Three lower bounds compared for a quadratic-plus-sextic potential in four dimensions

(a) A particle in four dimensions has H = −∇² + V with V = r⁶/4 + 4r² (ħ²/2m = 1). E₀ is its lowest energy with angular momentum ℓ = 1. Bound E₀ by a solvable potential, by a factorization and by Temple's inequality.
(b) As in (a), with V = r⁶/4 + 9r².

Bounds are rounded outwards (lower ones down, upper ones up), and energy variances are rounded up. Gaps, percentages and ratios of misses come from the rounded numbers as printed.

(a) Writing ψ = rYf(r), with Y a spherical harmonic, makes f a radial function in 6 dimensions, with ∇²f = f″ + 5f′/r and weight r⁵.

The harmonic potential V₀ = 49r²/9 has levels eₙ = (7/3)(4n + 6). Since
  V − V₀ + 11/8 = r⁶/4 − 13r²/9 + 11/8 = (1/4)r²(r² − 4/3)² + (2/3)(r² − 17/12)² + 1/27 ≥ 0
min–max gives E₀ ≥ 14 − 11/8 = 101/8.

For real W(r), integrating ‖f′ + Wf‖² by parts gives H = A†A + U, with A = d/dr + W and U = V + div W − W², where div W = W′ + 5W/r (it is enough to treat f that vanish near r = 0). As A†A ≥ 0, E₀ ≥ inf U, and a number lies under U if the difference can be written with no negative term. With W = br³ + ar, U = (1/4 − b²)r⁶ − 2abr⁴ + (−a² + 8b + 4)r² + 6a, and inf U is largest near a = 2.18 and b = 0.167. For W = 5r³/32 + 35r/16,
  div W = 5r²/4 + 105/8 and W² = 25r⁶/1024 + 175r⁴/256 + 1225r²/256
  U = 231r⁶/1024 − 175r⁴/256 + 119r²/256 + 105/8
  U − 521/40 = (r² − 8/5)²(231r²/1024 + 49/1280) + 63r²/6400 + 1/500 ≥ 0
so E₀ ≥ 521/40 = 13.025.

Let E₁ be the next level in this sector. The harmonic potential V₀ = 25r²/4 has levels eₙ = (5/2)(4n + 6). Since
  V − V₀ + 8/3 = r⁶/4 − 9r²/4 + 8/3 = (1/4)r²(r² − 2)² + (r² − 13/8)² + 5/192 ≥ 0
min–max gives E₁ ≥ 25 − 8/3 = 67/3. If E₁ ≥ ρ, then (H − E₀)(H − ρ) ≥ 0, so a state of mean energy η < ρ and variance σ² gives Temple's bounds η − σ²/(ρ − η) ≤ E₀ ≤ η.

For f = (1 + 2r²/5)φ with φ = e^(−3r²/2), (H − 13)f = (r⁸/10 + r⁶/4 − 2r⁴ + 9r²/5 + 1/5)φ. Averaging over the normalized φ², ⟨rⁿ⁺²⟩/⟨rⁿ⟩ = (n + 6)/6, so ⟨r²⟩ = 1, ⟨r⁴⟩ = 4/3, ⟨r⁶⟩ = 20/9, ⟨r⁸⟩ = 40/9, ⟨r¹⁰⟩ = 280/27, ⟨r¹²⟩ = 2240/81, ⟨r¹⁴⟩ = 2240/27 and ⟨r¹⁶⟩ = 22400/81. Then
  ‖f‖² = ⟨4r⁴/25 + 4r²/5 + 1⟩ = 16/75 + 4/5 + 1 = 151/75
  (f, (H − 13)f) = ⟨r¹⁰/25 + r⁸/5 − 11r⁶/20 − 32r⁴/25 + 47r²/25 + 1/5⟩ = 56/135 + 8/9 − 11/9 − 128/75 + 47/25 + 1/5 = 307/675
  ‖(H − 13)f‖² = ⟨r¹⁶/100 + r¹⁴/20 − 27r¹²/80 − 16r¹⁰/25 + 247r⁸/50 − 71r⁶/10 + 61r⁴/25 + 18r²/25 + 1/25⟩ = 224/81 + 112/27 − 28/3 − 896/135 + 988/45 − 142/9 + 244/75 + 18/25 + 1/25 = 2297/2025
so η = 13 + (307/675)/(151/75) = 17974/1359 and σ² = (2297/2025)/(151/75) − (307/1359)² < 0.513. Thus E₀ ≥ 17974/1359 − 0.513/(67/3 − 17974/1359) > 13.169.

So 13.169 ≤ E₀ ≤ 13.226, a gap of 0.43% of the height above the bottom of the well. Numerically (uncertified) E₀ ≈ 13.2105. On the same scale the lower bounds 12.625, 13.025 and 13.169 miss it by 4.4%, 1.4% and 0.31%, and the upper by 0.12%. Here Temple's inequality comes 0.1855/0.0415 ≈ 4.5 times closer than the factorization.

(b) The harmonic potential V₀ = 625r²/64 has levels eₙ = (25/8)(4n + 6). Since
  V − V₀ + 21/40 = r⁶/4 − 49r²/64 + 21/40 = (r² − 1)²(r²/4 + 379/768) + (5/768)(r² − 11/5)² ≥ 0
min–max gives E₀ ≥ 75/4 − 21/40 = 729/40.

With W = kr³ + br² + ar, U = (1/4 − k²)r⁶ − 2bkr⁵ − (2ak + b²)r⁴ − 2abr³ + (−a² + 8k + 9)r² + 7br + 6a, and inf U is largest near a = 3.18, b = −0.261 and k = 0.260. For W = r³/4 − r²/4 + 127r/40,
  div W = 2r² − 7r/4 + 381/20 and W² = r⁶/16 − r⁵/8 + 33r⁴/20 − 127r³/80 + 16129r²/1600
  U = 3r⁶/16 + r⁵/8 − 33r⁴/20 + 127r³/80 + 1471r²/1600 − 7r/4 + 381/20
  U − 2308/125 = (r − 6/5)²[(r − 4/5)²(3r²/16 + 7r/8 + 3883/42498) + (344569/531225)(r − 1721/2348)²] + 29r³/54000 + 137r²/120000 ≥ 0
so E₀ ≥ 2308/125 = 18.464.

The harmonic potential V₀ = 49r²/4 has levels eₙ = (7/2)(4n + 6). Since
  V − V₀ + 37/8 = r⁶/4 − 13r²/4 + 37/8 = (r² − 2)²(r²/4 + 7/8) + (1/8)(r² − 3)² ≥ 0
min–max gives E₁ ≥ 35 − 37/8 = 243/8.

For f = φ = e^(−5r²/3), (H − 20)f = (r⁶/4 − 19r²/9)φ. Averaging over the normalized φ², ⟨rⁿ⁺²⟩/⟨rⁿ⟩ = 3(n + 6)/20, so ⟨r²⟩ = 9/10, ⟨r⁴⟩ = 27/25, ⟨r⁶⟩ = 81/50, ⟨r⁸⟩ = 729/250 and ⟨r¹²⟩ = 45927/3125. Then
  (f, (H − 20)f) = ⟨r⁶/4 − 19r²/9⟩ = 81/200 − 19/10 = −299/200
  ‖(H − 20)f‖² = ⟨r¹²/16 − 19r⁸/18 + 361r⁴/81⟩ = 45927/50000 − 1539/500 + 361/75 = 398081/150000
so η = 20 − 299/200 = 3701/200 and σ² = 398081/150000 − (299/200)² < 0.419. Thus E₀ ≥ 3701/200 − 0.419/(243/8 − 3701/200) > 18.469.

So 18.469 ≤ E₀ ≤ 18.505, a gap of 0.19% of the height above the bottom of the well. Numerically (uncertified) E₀ ≈ 18.4841. On the same scale the lower bounds 18.225, 18.464 and 18.469 miss it by 1.4%, 0.11% and 0.082%, and the upper by 0.11%. Here Temple's inequality comes 0.0201/0.0151 ≈ 1.3 times closer than the factorization.